Enclosing the natural occupation numbers of the p-benzosemiquinone anion

The p-benzosemiquinone anion, C₆H₄O₂⁻, is the planar ring C(O)–CH–CH–C(O)–CH–CH, numbered 1 to 6 in that order, with O7 on C1 and O8 on C4. The ring atoms lie on a circle in the yz plane, with z pointing from its centre to C1 and numbers increasing from +z towards +y, and outside bonds are radial. Its bonds, and their symmetric copies, are C1–C2 = 1.45, C2–C3 = 1.38, C1–O7 = 1.27 and C–H = 1.09 Å. Ĥ is the Coulomb Hamiltonian of 9 π electrons (48 more are frozen) in 8 orbitals: π₁² π₂² π₃² π₄² π₅¹ of Hartree–Fock (ROHF) in cc-pVDZ, and the 3 virtual π combinations closest to the STO-3G space. Its rounded integrals define a finite-basis problem, not the continuum one. Energies are in mEh, with totals counted from E(ROHF) = −379.275 Eh. The spin-averaged Fock levels are π₁ −377 (18% each on C1 and C4), π₂ −325 (29% each on O7 and O8), π₃ −204 (27% each on O7 and O8), π₄ −198, π₅ 77 (18% each on O7 and O8), π₆ 409, π₇ 464 (32% each on C1 and C4) and π₈ 633 (19% each on C1 and C4). Percentages are uncertified weights of orbitals on atoms and, below, of vectors in excitations i → a of the ROHF determinant (only the largest are listed).

ψ is the lowest of 602 ²B₂g states (in D₂h), and n₁ ≥ … ≥ n₈ are the eigenvalues of its spin-summed one-electron density matrix. Given sharp floors L under its energy and β under the next level, bound them from the energies E and occupations of trial states φ: configuration interaction truncated by excitation rank. Bounds are rounded outwards. Widths are taken from the printed bounds; other table entries, intermediate steps and diagnostics use unrounded values.

As an exception, sums of occupations come from their rounded bounds. The margin (±) from Weyl's inequality is rounded up.

The second ²B₂g level (73% π₂ → π₅), rounded down, is β = 159. A verified Cholesky factorization of Ĥ − β plus a rank-one term proves that only ψ lies below it (this step needs the whole matrix, and is not timed below). A converged Temple bound gives L ≈ −71.8533. By Eckart, the angle between φ and ψ has sin²θ ≤ (E − L)/(β − L). Half of any orbital's occupation is a probability, sin²α, and no measurement separates two states by more than their angle, so α moves by at most θ. By min–max this holds for each n_k.

CISD lies 4.0239 above L, so θ ≤ arcsin √(4.0239/230.853) ≈ 0.1325. Its n₆ = 0.0547 has α = 0.1661, so ψ's lies between 2 sin²(0.1661 − θ) and 2 sin²(0.1661 + θ), in [0.002, 0.173]. Its n₄ = 1.9488 has α = 1.4102, so ψ's lies between 2 sin²(1.4102 − θ) and 2 sin²(1.4102 + θ), in [1.833, 1.999]. Weyl's inequality with the trace distance gives only n₆ = 0.0547 ± 0.265, which does not even prove it positive. The last column divides by the uncertified true n₆ = 0.0640.
φ | dimension | ms to find φ | E − L | θ ≤ | true θ (uncertified) | n₄ of φ | of ψ | n₆ of φ | of ψ | width/n₆
ROHF | 1 | <0.1 | 71.9 | 0.592 | 0.31 | 2 | [1.377, 2] | 0 | [0, 0.623] | 9.7
CIS | 9 | 0.2 | 61.1 | 0.541 | 0.28 | 1.9805 | [1.288, 2] | 0.0195 | [0, 0.712] | 11
CISD | 75 | 0.4 | 4.02 | 0.133 | 0.057 | 1.9488 | [1.833, 1.999] | 0.0547 | [0.002, 0.173] | 2.7
CISDT | 251 | 3 | 2.15 | 0.0968 | 0.038 | 1.9453 | [1.864, 1.991] | 0.0582 | [0.011, 0.141] | 2.0
CISDTQ | 469 | 9 | 0.0536 | 0.0153 | 0.0048 | 1.9401 | [1.929, 1.951] | 0.0638 | [0.053, 0.075] | 0.34
CISDTQ5 | 576 | 15 | 0.0172 | 0.00864 | 0.0025 | 1.9399 | [1.933, 1.946] | 0.0640 | [0.058, 0.071] | 0.20

With CISDTQ5's θ ≤ 0.00864:
occupation | φ's natural orbital | in φ | α | in ψ
n₁ | 100% π₂ | 1.9761 | 1.4613 | [1.9722, 1.9798]
n₂ | 96% π₁ | 1.9759 | 1.4608 | [1.9719, 1.9796]
n₃ | 96% π₃ | 1.9531 | 1.4170 | [1.947, 1.959]
n₄ | 100% π₄ | 1.9399 | 1.3966 | [1.933, 1.946]
n₅ | 100% π₅ | 1.0138 | 0.7923 | [0.996, 1.032]
n₆ | 100% π₆ | 0.0640 | 0.1798 | [0.058, 0.071]
n₇ | 100% π₇ | 0.0484 | 0.1562 | [0.043, 0.054]
n₈ | 100% π₈ | 0.0289 | 0.1204 | [0.0248, 0.0332]

The weak occupations, from n₆ on, add up to [0.125, 0.159], while 9 less the others gives [0.103, 0.180]. Between 0.02 and 1.98, a common rule for choosing active orbitals, lie n₁ to n₈, and provably no others. Lowering L by 0.1 would widen n₆ to [0.049, 0.081], by 1 to [0.025, 0.119] and by 10 to [0, 0.283].